Both bounds from the moments of r₁₂: masses 5 and 1 with the repulsion e^(−r)/(6r)

In the 3D continuum, two particles around a fixed centre have, in scaled units,
H = p₁²/10 + p₂²/2 − 1/r₁ − 1/r₂ + V, with V = e^(−r₁₂)/(6r₁₂).
Bound the lowest energy E.

Final and intermediate bounds are rounded outwards (lower ones down, upper ones up), with their terms rounded in the safe direction and Δ down. Gaps come from the printed bounds.

1. The bare state. Without V the ground state is φ = exp(−5r₁ − r₂), at −3, and the next level is 3/8 higher. That alone gives E ≥ −3. Convolving the two clouds gives u = r₁₂ the density −(625u/1728 − 625u²/144)e^(−2u) + (625u/1728 + 125u²/144)e^(−10u), so
⟨u⟩ = 3323/2160, ⟨u²⟩ = 3.12, ⟨u³⟩ = 28321/3600, ⟨u⁴⟩ = 23.736;
⟨ue^(u)⟩ = 55375/2187, ⟨u²e^(u)⟩ ≈ 101.997, ⟨u³e^(u)⟩ ≈ 512.153, ⟨u⁴e^(u)⟩ ≈ 3081.60, ⟨u⁵e^(u)⟩ ≈ 21614.6;
⟨e^(−u)/u⟩ = 875/2178, ⟨e^(−u)⟩ ≈ 0.285608, ⟨ue^(−u)⟩ ≈ 0.295609, ⟨u²e^(−u)⟩ ≈ 0.402155, ⟨u³e^(−u)⟩ ≈ 0.678839.

2. Lower bounds. For any f(u), write ⟨f⟩φ as fφ plus a part orthogonal to φ. A state's overlap with the first is limited by its ⟨V⟩, and with the second by its excitation energy, through Cauchy–Schwarz. So E ≥ −3 + Δ whenever 0 < Δ < 3/8 and ⟨f⟩²/Δ ≥ ⟨f²/V⟩ + Var f/(3/8 − Δ).
f = 1 is Bazley's choice: ⟨1/V⟩ ≤ 151.93 allows Δ = 0.00658, so E ≥ −2.99342.
f = 1 − 0.18u: f² = 1 − 0.36u + 0.0324u², ⟨f⟩ ≥ 0.72308, ⟨f²/V⟩ ≤ 31.170 and Var f ≤ 0.02441. As 0.72308²/0.01673 ≥ 31.170 + 0.02441/(3/8 − 0.01673), E ≥ −2.98327.
f = 1 − 0.35u + 0.027u²: f² = 1 − 0.7u + 0.1765u² − 0.0189u³ + 0.000729u⁴, ⟨f⟩ ≥ 0.54579, ⟨f²/V⟩ ≤ 10.992 and Var f ≤ 0.04452. As 0.54579²/0.02678 ≥ 10.992 + 0.04452/(3/8 − 0.02678), E ≥ −2.97322.

3. Upper bounds. The trial state g(u)φ lies ⟨0.6g′² + Vg²⟩/⟨g²⟩ above −3.
g = 1: E ≤ −3 + 0.066958 ≤ −2.93304.
g = 1 + 0.1u: g² = 1 + 0.2u + 0.01u² and g′² = 0.01, so E ≤ −3 + (0.006 + 0.076971)/1.3388 ≤ −2.93802.
A quadratic term would gain less than 0.0002 (uncertified).

Result: −2.97322 ≤ E ≤ −2.93802. Relative to the trial energy's rise above step 1, 0.06198, the gaps are 89.4% (constant f), 73.0% (linear f) and 56.8% (quadratic f).

Second case. Two particles around a fixed centre have, in scaled units,
H = p₁²/10 + p₂²/2 − 1/r₁ − 1/r₂ + V, with V = e^(−r₁₂)/(10r₁₂).

1. The bare state. Without V the ground state is φ = exp(−5r₁ − r₂), at −3, and the next level is 3/8 higher. That alone gives E ≥ −3. Convolving the two clouds gives u = r₁₂ the density −(625u/1728 − 625u²/144)e^(−2u) + (625u/1728 + 125u²/144)e^(−10u), so
⟨u⟩ = 3323/2160, ⟨u²⟩ = 3.12, ⟨u³⟩ = 28321/3600, ⟨u⁴⟩ = 23.736;
⟨ue^(u)⟩ = 55375/2187, ⟨u²e^(u)⟩ ≈ 101.99721, ⟨u³e^(u)⟩ ≈ 512.15312, ⟨u⁴e^(u)⟩ ≈ 3081.5974, ⟨u⁵e^(u)⟩ ≈ 21614.583;
⟨e^(−u)/u⟩ = 875/2178, ⟨e^(−u)⟩ ≈ 0.28560784, ⟨ue^(−u)⟩ ≈ 0.29560944, ⟨u²e^(−u)⟩ ≈ 0.40215515, ⟨u³e^(−u)⟩ ≈ 0.67883926.

2. Lower bounds. Now E ≥ −3 + Δ whenever 0 < Δ < 3/8 and ⟨f⟩²/Δ ≥ ⟨f²/V⟩ + Var f/(3/8 − Δ).
f = 1 is Bazley's choice: ⟨1/V⟩ ≤ 253.21 allows Δ = 0.00394, so E ≥ −2.99606.
f = 1 − 0.18u: f² = 1 − 0.36u + 0.0324u², ⟨f⟩ ≥ 0.72308, ⟨f²/V⟩ ≤ 51.949 and Var f ≤ 0.02441. As 0.72308²/0.01005 ≥ 51.949 + 0.02441/(3/8 − 0.01005), E ≥ −2.98995.
f = 1 − 0.35u + 0.027u²: f² = 1 − 0.7u + 0.1765u² − 0.0189u³ + 0.000729u⁴, ⟨f⟩ ≥ 0.54579, ⟨f²/V⟩ ≤ 18.319 and Var f ≤ 0.04452. As 0.54579²/0.01615 ≥ 18.319 + 0.04452/(3/8 − 0.01615), E ≥ −2.98385.

3. Upper bounds. The trial state g(u)φ lies ⟨0.6g′² + Vg²⟩/⟨g²⟩ above −3.
g = 1: E ≤ −3 + 0.040175 ≤ −2.95982.
g = 1 + 0.06u: g² = 1 + 0.12u + 0.0036u² and g′² = 0.0036, so E ≤ −3 + (0.00216 + 0.043709)/1.1958 ≤ −2.96164.
A quadratic term would gain less than 0.00007 (uncertified).

Result: −2.98385 ≤ E ≤ −2.96164. Relative to the trial energy's rise above step 1, 0.03836, the gaps are 89.7% (constant f), 73.8% (linear f) and 57.9% (quadratic f).

Third case. Two particles around a fixed centre have, in scaled units,
H = p₁²/10 + p₂²/2 − 1/r₁ − 1/r₂ + V, with V = e^(−r₁₂)/(20r₁₂).

1. The bare state. As in the last case.

2. Lower bounds. Now E ≥ −3 + Δ whenever 0 < Δ < 3/8 and ⟨f⟩²/Δ ≥ ⟨f²/V⟩ + Var f/(3/8 − Δ).
f = 1 is Bazley's choice: ⟨1/V⟩ ≤ 506.41 allows Δ = 0.00197, so E ≥ −2.99803.
f = 1 − 0.18u: f² = 1 − 0.36u + 0.0324u², ⟨f⟩ ≥ 0.72308, ⟨f²/V⟩ ≤ 103.90 and Var f ≤ 0.02441. As 0.72308²/0.00502 ≥ 103.90 + 0.02441/(3/8 − 0.00502), E ≥ −2.99498.
f = 1 − 0.35u + 0.027u²: f² = 1 − 0.7u + 0.1765u² − 0.0189u³ + 0.000729u⁴, ⟨f⟩ ≥ 0.54579, ⟨f²/V⟩ ≤ 36.638 and Var f ≤ 0.04452. As 0.54579²/0.00810 ≥ 36.638 + 0.04452/(3/8 − 0.00810), E ≥ −2.9919.

3. Upper bounds. The trial state g(u)φ lies ⟨0.6g′² + Vg²⟩/⟨g²⟩ above −3.
g = 1: E ≤ −3 + 0.020088 ≤ −2.97991.
g = 1 + 0.03u: g² = 1 + 0.06u + 0.0009u² and g′² = 0.0009, so E ≤ −3 + (0.00054 + 0.020958)/1.0951 ≤ −2.98036.
A quadratic term would gain less than 0.00004 (uncertified).

Result: −2.9919 ≤ E ≤ −2.98036. Relative to the trial energy's rise above step 1, 0.01964, the gaps are 90.0% (constant f), 74.4% (linear f) and 58.8% (quadratic f).